Lehmann's bounds on four ³Σu⁺ levels of Be₄¹⁴⁺ (line with spacings R, 2R and R, R = 0.8 bohr)

Two electrons move in the continuum around fixed nuclei: Be(1), Be(2), Be(3) and Be(4) lie on a line in that order, with spacings R, 2R and R, where R = 0.8. In atomic units Ĥ = h₁ + h₂ + 1/r₁₂, with h = −∇²/2 − 4/r_Be(1) − 4/r_Be(2) − 4/r_Be(3) − 4/r_Be(4). Energies omit the nuclear repulsion, 2·16/0.8 + 16/1.6 + 2·16/2.4 + 16/3.2 ≈ 68.333. The point group is D∞h, of whose rotations about the z axis only multiples of 45° are used to sort the states. In the sector ³Σu⁺ (transforming like z), the levels are E₀ ≤ E₁ ≤ …, with each multiplet counted once. Enclose the lowest few together.

Energy bounds are rounded outwards (lower ones and ρ down, upper ones up), and certified gaps are rounded up. Heights above E₀ and their percentages come from the printed bounds.

The states of h below −7.4 are counted by the eigenvalues above 1 of its Birman–Schwinger kernel. Expanding that in 1540 Sturmians, with a bound on the rest, shows that eigenvalue number 14 is at most 0.995, so there are only 13: 4×σg + 3×σu + 2×πu + πg. Gaussian orbitals |i⟩ approximate those, and σu + πu + 2×σg + πg more allow for correlation. Bounds on their residuals prove h ≥ Σ eᵢ|i⟩⟨i| − 7.4(1 − P), where P projects on all 20. These are the main ones used below, with their radius about the centre of charge, their mean inverse distance from each kind of centre (which shows where they sit) and their e:

orbital | √⟨r²⟩ | ⟨1/r_Be(1)⟩ | ⟨1/r_Be(2)⟩ | e
1σg | 1.15 | 1.24 | 1.91 | −17.799
1σu | 1.17 | 1.27 | 1.90 | −17.736
2σg | 1.42 | 1.82 | 1.34 | −14.839
2σu | 1.43 | 1.83 | 1.43 | −14.695
3σg | 0.94 | 0.72 | 1.24 | −9.894
4σg | 1.5 | 0.76 | 0.85 | −7.976
3σu | 1.6 | 0.72 | 0.84 | −7.869

Without repulsion a configuration has its bare energy, the sum of its e. A state with an electron outside P is only known to lie above −17.799 − 7.4 = −25.199, a ceiling on every bound from these orbitals. Bazley's projection restores part of the repulsion: by Cauchy–Schwarz, 1/r₁₂ is at least the operator that is (Q r₁₂ Q)⁻¹ on a set Q of configurations and 0 elsewhere, so that replacement lowers every level.

Alone in Q, a configuration is lifted by 1/⟨r₁₂⟩, which is less than its true ⟨1/r₁₂⟩, while the others stay at their bare energies. The lowest few are:

sector | configuration | bare | ⟨r₁₂⟩ | bare + 1/⟨r₁₂⟩ | ⟨1/r₁₂⟩
³Σu⁺ | 1σg 1σu | −17.799 − 17.736 = −35.535 | 2.148 | −35.07 | 0.496
³Σu⁺ | 1σu 2σg | −17.736 − 14.839 = −32.575 | 1.668 | −31.98 | 0.850
³Σu⁺ | 1σg 2σu | −17.799 − 14.695 = −32.494 | 1.643 | −31.89 | 0.853
³Σu⁺ | 2σg 2σu | −14.839 − 14.695 = −29.534 | 2.630 | −29.15 | 0.419
³Σu⁺ | 1σu 3σg | −17.736 − 9.894 = −27.630 | 1.386 | −26.91 | 0.875
³Σu⁺ | 1σu 4σg | −17.736 − 7.976 = −25.712 | 1.730 | −25.13 | 0.744
³Σu⁺ | 1σg 3σu | −17.799 − 7.869 = −25.668 | 1.819 | −25.12 | 0.699

That projection supplies a ρ ≤ Eₙ. Take the lowest n Ritz functions ψ of K correlated Gaussians, with upper bounds λ and residuals r = (Ĥ − λ)ψ. If their matrix of (Ĥ − x)(Ĥ − ρ) has k negative eigenvalues, then at least k levels lie between x and ρ, so Eₙ₋ₖ > x. That is Lehmann's bound. Even with half its kinetic energy, h is certified to stay above −34. So with T the electrons' kinetic energy and any s > 0, Ĥ + c ≥ (T + s)/2 for c = 68 + s/2. Dividing the product by Ĥ + c gives a weighted bound, in which (ρ + c)μ takes the place of ‖r‖² when x is near λ, for a certified μ ≥ 2⟨r|(T + s)⁻¹|r⟩. For comparison, "one by one" estimates the gap from applying that to single functions from the top down, each taking as its ρ the better of the result for the level above and Bazley's bound on it.

³Σu⁺ has 6·4 (σg⊗σu) + 3·2 (πu⊗πg) = 30 configurations. With Q made from the lowest orbitals:

orbitals | size of Q | E₀ ≥ | E₁ ≥ | E₂ ≥ | E₃ ≥ | E₄ ≥
2 | 1 | −35.070 | −32.575 | −32.494 | −29.534 | −27.630
3 | 2 | −35.055 | −32.494 | −31.948 | −29.534 | −27.630
4 | 4 | −35.049 | −32.077 | −31.443 | −29.134 | −27.630
7 | 6 | −35.048 | −32.071 | −31.426 | −29.126 | −26.877
13 | 14 | −35.047 | −32.067 | −31.422 | −29.123 | −26.866
16 | 19 | −35.046 | −32.064 | −31.403 | −29.118 | −26.839
20 | 30 | −35.046 | −32.062 | −31.386 | −29.117 | −26.827

Take n = 4, ρ = −26.827, s = 20 and c = 78. In brackets is each Ritz value's gap to its weighted lower bound, with both rounded outwards:

K | λ₀ | λ₁ | λ₂ | λ₃ | seconds
8 | −34.419 (23.814) | −31.509 (17.779) | −29.858 (9.110) | −27.938 (10.402) | 0.1
16 | −34.885 (2.433) | −31.861 (4.359) | −30.917 (4.551) | −28.855 (5.371) | 0.3
32 | −34.987 (0.373) | −31.988 (0.838) | −31.202 (1.280) | −29.011 (1.819) | 0.9
64 | −35.010 (0.051) | −32.009 (0.101) | −31.271 (0.222) | −29.047 (0.316) | 2.7
128 | −35.0134 (0.0065) | −32.013 (0.013) | −31.279 (0.021) | −29.053 (0.035) | 10
256 | −35.01387 (0.00053) | −32.01436 (0.00096) | −31.2800 (0.0024) | −29.0539 (0.0032) | 42

At K = 256, the certified gaps compare with the estimates from the matrix's diagonal alone:

level | ‖r‖²/(ρ − λ) | unweighted gap | μ(ρ + c)/(ρ − λ) | weighted gap | one by one
E₀ | 3.78/8.18687 ≈ 0.46 | 0.48 | 8.26×10⁻⁵·51.173/8.18687 ≈ 0.00052 | 0.00053 | 0.0013
E₁ | 4.46/5.18736 ≈ 0.86 | 0.86 | 9.62×10⁻⁵·51.173/5.18736 ≈ 0.00095 | 0.00096 | 0.0062
E₂ | 5.89/4.4530 ≈ 1.3 | 1.4 | 0.000199·51.173/4.4530 ≈ 0.0023 | 0.0024 | 0.0044
E₃ | 6.17/2.2269 ≈ 2.8 | 2.8 | 0.000135·51.173/2.2269 ≈ 0.0031 | 0.0032 | 0.0031

level | leading configurations (uncertified) | best enclosure | height above E₀
E₀ | 1σg 1σu over 99% | [−35.01440, −35.01387] | —
E₁ | 1σu 2σg 55%, 1σg 2σu 44% | [−32.01532, −32.01436] | [2.99855, 3.00004] (±0.025%)
E₂ | 1σg 2σu 55%, 1σu 2σg 44% | [−31.2824, −31.2800] | [3.73147, 3.73440] (±0.039%)
E₃ | 2σg 2σu over 99% | [−29.0571, −29.0539] | [5.95677, 5.96050] (±0.031%)